Density-matrix bounds for the 1-chlorovinyl radical (H₂CCCl) as it twists about C1–C2, (7e, 6o)

The model geometry is planar Cs, with these bond lengths in Å: C1–C2 1.32; C2–Cl 1.67; C1–H1 1.09; C1–H2 1.09. Angles: Cl–C2–C1 135°, H1–C1–C2 122°, H2–C1–C2 120°. Dihedral: H1–C1–C2–Cl 0°. From there the two halves turn rigidly about C1–C2, until the dihedral H1–C1–C2–Cl is θ = 0°, 20°, 40°, 55°, 70°, 80° and 90°. At each point H is the Coulomb Hamiltonian of 7 electrons in the 6 natural orbitals of a doublet CASSCF/def2-SVP solution, with 12 inner orbitals kept full. This finite model is defined by its integrals in double precision, and its lower bounds say nothing about the continuum.

Orbitals at 0° (main atomic weights):
1: σ(C–H); C1 2p 37%, Cl 3p 22%, H1 1s 16%
2: σ(C1–C2); C1 2p 39%, C2 2s 25%, C2 2p 24%
3: π(C1–C2); C1 2p 52%, C2 2p 48%
4: on C2; C2 2p 69%, C2 2s 18%
5: π*(C1–C2); C2 2p 49%, C1 2p 48%
6: σ*(C1–C2); C2 2s 27%, C1 2p 26%, C1 2s 23%

E(θ) is H's lowest doublet eigenvalue, in millihartree (mEh) from −536.095 hartree. The correlation energy will mean its depth below Φ, the high-spin determinant of these orbitals with most weight in that state. How do the lower bounds hold up along this path, and what do they prove about its shape?

Energy bounds are rounded outwards (lower ones down, upper ones up). The gaps and percentages that follow come from the printed numbers.

⟨H⟩ is linear in the one- and two-electron density matrices (the moments), so its minimum under conditions that every state obeys is a lower bound, here certified in interval arithmetic. The minimizing moments are called the optimum. With annihilators a, occupations n = a†a and their total N, ⟨B†B⟩ ≥ 0 for any linear combination B of monomials aa (D), a†a† (Q) or a†a (G). For aaa (T1) or a†aa (T2), the three-electron terms cancel in ⟨B†B + BB†⟩ ≥ 0. With S_z = S = 1/2, the sum rules are ⟨X(N↑ − 4)⟩ = ⟨X(N↓ − 3)⟩ = ⟨XS₊⟩ = 0 for X = 1 or a†a.

Full CI gives the trial state Ψ, which is numerically exact, so the gaps below are the lower bounds' own slack.
θ | natural occupations | weight of Φ | correlation energy | E ≤
0° | 2.00 1.98 1.92 1.00 0.08 0.02 | 0.94 | 61.2 | −61.341
20° | 2.00 1.98 1.91 1.00 0.09 0.02 | 0.94 | 61.5 | −58.007
40° | 2.00 1.98 1.91 1.00 0.09 0.02 | 0.94 | 62.7 | −48.380
55° | 2.00 1.98 1.90 1.00 0.10 0.02 | 0.93 | 64.3 | −37.790
70° | 2.00 1.98 1.88 1.00 0.12 0.02 | 0.92 | 67.1 | −25.851
80° | 2.00 1.98 1.86 1.00 0.14 0.02 | 0.91 | 70.0 | −19.014
90° | 2.00 1.98 1.85 1.00 0.15 0.02 | 0.90 | 72.0 | −16.005

Lower bounds, with each gap as a share of the correlation energy:
θ | DQ | DQG | DQG+T1 | DQG+T1+T2
0° | −203.9 (233%) | −63.75 (3.9%) | −62.191 (1.4%) | −61.407 (0.11%)
20° | −201.5 (233%) | −60.47 (4.0%) | −58.868 (1.4%) | −58.073 (0.11%)
40° | −194.2 (233%) | −50.98 (4.1%) | −49.277 (1.4%) | −48.448 (0.11%)
55° | −185.2 (229%) | −40.57 (4.3%) | −38.736 (1.5%) | −37.862 (0.11%)
70° | −173.7 (220%) | −28.87 (4.5%) | −26.861 (1.5%) | −25.926 (0.11%)
80° | −165.6 (209%) | −22.21 (4.6%) | −20.069 (1.5%) | −19.088 (0.11%)
90° | −161.3 (202%) | −19.31 (4.6%) | −17.073 (1.5%) | −16.076 (0.099%)
mean seconds | 0.7 | 1.2 | 1.7 | 12

Next is the DQG optimum, uncertified. An eigenvalue is the least value of a condition's mean square over B with coefficients of norm 1 (– if above −10⁻⁵).
θ | DQG gap | largest difference from Ψ's occupations | T1 eigenvalue | T2 eigenvalue | gap closed by T1
0° | 2.409 | 0.0059 | −0.0018 | −0.0026 | 65%
20° | 2.463 | 0.0061 | −0.0018 | −0.0027 | 65%
40° | 2.60 | 0.0065 | −0.0019 | −0.0031 | 66%
55° | 2.78 | 0.0070 | −0.0021 | −0.0034 | 66%
70° | 3.019 | 0.0076 | −0.0024 | −0.0038 | 67%
80° | 3.196 | 0.0082 | −0.0026 | −0.0039 | 67%
90° | 3.305 | 0.0087 | −0.0030 | −0.0042 | 68%

At 0°, Ψ has the leading weights |222100⟩ 0.943, |220120⟩ 0.030, |221110⟩ 0.011 (digits are occupations of that point's natural orbitals, in order). The DQG optimum violates T2, for example on orbitals 2 [σ(C1–C2)], 5 [π*(C1–C2)] and 6 [σ*(C1–C2)]. Take B₁ = a†₅↑a₆↓a₂↑ and B₂ = a†₅↓a₆↓a₂↓ (braces are anticommutators).
rounded mean of | Ψ | DQG
{B₁†, B₁} = n₂↑(1−n₅↑)n₆↓ + (1−n₂↑)n₅↑(1−n₆↓) = n₅↑ − n₂↑n₅↑ + n₂↑n₆↓ − n₅↑n₆↓ | 0.0027 | 0.0018
{B₂†, B₂} = n₂↓(1−n₅↓)n₆↓ + (1−n₂↓)n₅↓(1−n₆↓) | 0.0020 | 0.0012
{B₁†, B₂} = −[n₆↓ + (1−n₆↓)]a†₂↑a†₅↓a₅↑a₂↓ = −a†₂↑a†₅↓a₅↑a₂↓ | −0.0015 | −0.0023
In the last column the cross term's size exceeds the Cauchy–Schwarz limit √(0.0018×0.0012) = 0.0015. For B = B₁ + B₂, ⟨B†B + BB†⟩ = 0.0018 + 0.0012 − 2×0.0023 = −0.0016, against 0.0017 in Ψ. Alone, this 2×2 block gives E ≥ −63.73, closing 0.8% of the gap.

That optimum also violates T1, for example on orbitals 2 [σ(C1–C2)], 5 [π*(C1–C2)] and 6 [σ*(C1–C2)]. Take B₁ = a₆↓a₅↓a₂↑ and B₂ = a₆↓a₅↑a₂↓.
rounded mean of | Ψ | DQG
{B₁†, B₁} = n₂↑n₅↓n₆↓ + (1−n₂↑)(1−n₅↓)(1−n₆↓) = 1 − n₂↑ − n₅↓ − n₆↓ + n₂↑n₅↓ + n₂↑n₆↓ + n₅↓n₆↓ | 0.0021 | 0.0022
{B₂†, B₂} = n₂↓n₅↑n₆↓ + (1−n₂↓)(1−n₅↑)(1−n₆↓) | 0.0017 | 0.0014
{B₁†, B₂} = [n₆↓ + (1−n₆↓)]a†₂↑a†₅↓a₅↑a₂↓ = a†₂↑a†₅↓a₅↑a₂↓ | 0.0015 | 0.0023
In the last column the cross term's size exceeds the Cauchy–Schwarz limit √(0.0022×0.0014) = 0.0018. For B = B₁ − B₂, ⟨B†B + BB†⟩ = 0.0022 + 0.0014 − 2×0.0023 = −0.0010, against 0.0008 in Ψ. Alone, this 2×2 block gains next to nothing.

At 90°, where the DQG gap is largest in mEh, Ψ has the leading weights |222100⟩ 0.904, |220120⟩ 0.056, |221110⟩ 0.025. The DQG optimum violates T1, for example on orbitals 2 [σ(C1–C2)], 3 [π(C1–C2)] and 6 [σ*(C1–C2)]. Take B₁ = a₆↑a₃↓a₂↑ and B₂ = a₆↓a₃↑a₂↑.
rounded mean of | Ψ | DQG
{B₁†, B₁} = n₂↑n₃↓n₆↑ + (1−n₂↑)(1−n₃↓)(1−n₆↑) = 1 − n₂↑ − n₃↓ − n₆↑ + n₂↑n₃↓ + n₂↑n₆↑ + n₃↓n₆↑ | 0.0023 | 0.0003
{B₂†, B₂} = n₂↑n₃↑n₆↓ + (1−n₂↑)(1−n₃↑)(1−n₆↓) | 0.0019 | 0.0003
{B₁†, B₂} = [n₂↑ + (1−n₂↑)]a†₃↓a†₆↑a₆↓a₃↑ = a†₃↓a†₆↑a₆↓a₃↑ | 0.0011 | 0.0012
In the last column the cross term's size exceeds the Cauchy–Schwarz limit √(0.0003×0.0003) = 0.0003. For B = B₁ − B₂, ⟨B†B + BB†⟩ = 0.0003 + 0.0003 − 2×0.0012 = −0.0018, against 0.0020 in Ψ. Alone, this 2×2 block gives E ≥ −19.27, closing 1.2% of the gap.

That optimum also violates T2, for example on orbitals 1 [σ(C–H)], 3 [π(C1–C2)], 4 [π*(C2–Cl)] and 5 [π*(C1–C2)]. Take B₁ = a†₃↓a₄↑a₁↓ and B₂ = a†₅↓a₄↓a₄↑.
rounded mean of | Ψ | DQG
{B₁†, B₁} = n₁↓(1−n₃↓)n₄↑ + (1−n₁↓)n₃↓(1−n₄↑) = n₃↓ − n₁↓n₃↓ + n₁↓n₄↑ − n₃↓n₄↑ | 0.0645 | 0.0665
{B₂†, B₂} = n₄↑n₄↓(1−n₅↓) + (1−n₄↑)(1−n₄↓)n₅↓ | 0.0015 | 0.0005
{B₁†, B₂} = −[n₄↑ + (1−n₄↑)]a†₁↓a†₅↓a₄↓a₃↓ = −a†₁↓a†₅↓a₄↓a₃↓ | 0.0082 | 0.0096
In the last column the cross term's size exceeds the Cauchy–Schwarz limit √(0.0665×0.0005) = 0.0058. For B = B₁ − 5B₂, ⟨B†B + BB†⟩ = 0.0665 + 25×0.0005 − 10×0.0096 = −0.0170, against 0.0200 in Ψ. Alone, this 2×2 block gives E ≥ −19.29, closing 0.6% of the gap.

One point's lower bound and another's upper bound enclose E(90°) − E(0°), which the trial energies put at 45.336.
conditions | at least | at most | width over that
DQG | −19.31 − (−61.341) = 42.031 | −16.005 − (−63.75) = 47.745 | 13%
DQG+T1 | −17.073 − (−61.341) = 44.268 | −16.005 − (−62.191) = 46.186 | 4.2%
DQG+T1+T2 | −16.076 − (−61.341) = 45.265 | −16.005 − (−61.407) = 45.402 | 0.30%
DQG proves that 0° is the lowest of these points in this orbital space, whereas DQ cannot rule out 20°, 40°, 55°, 70°, 80° or 90°.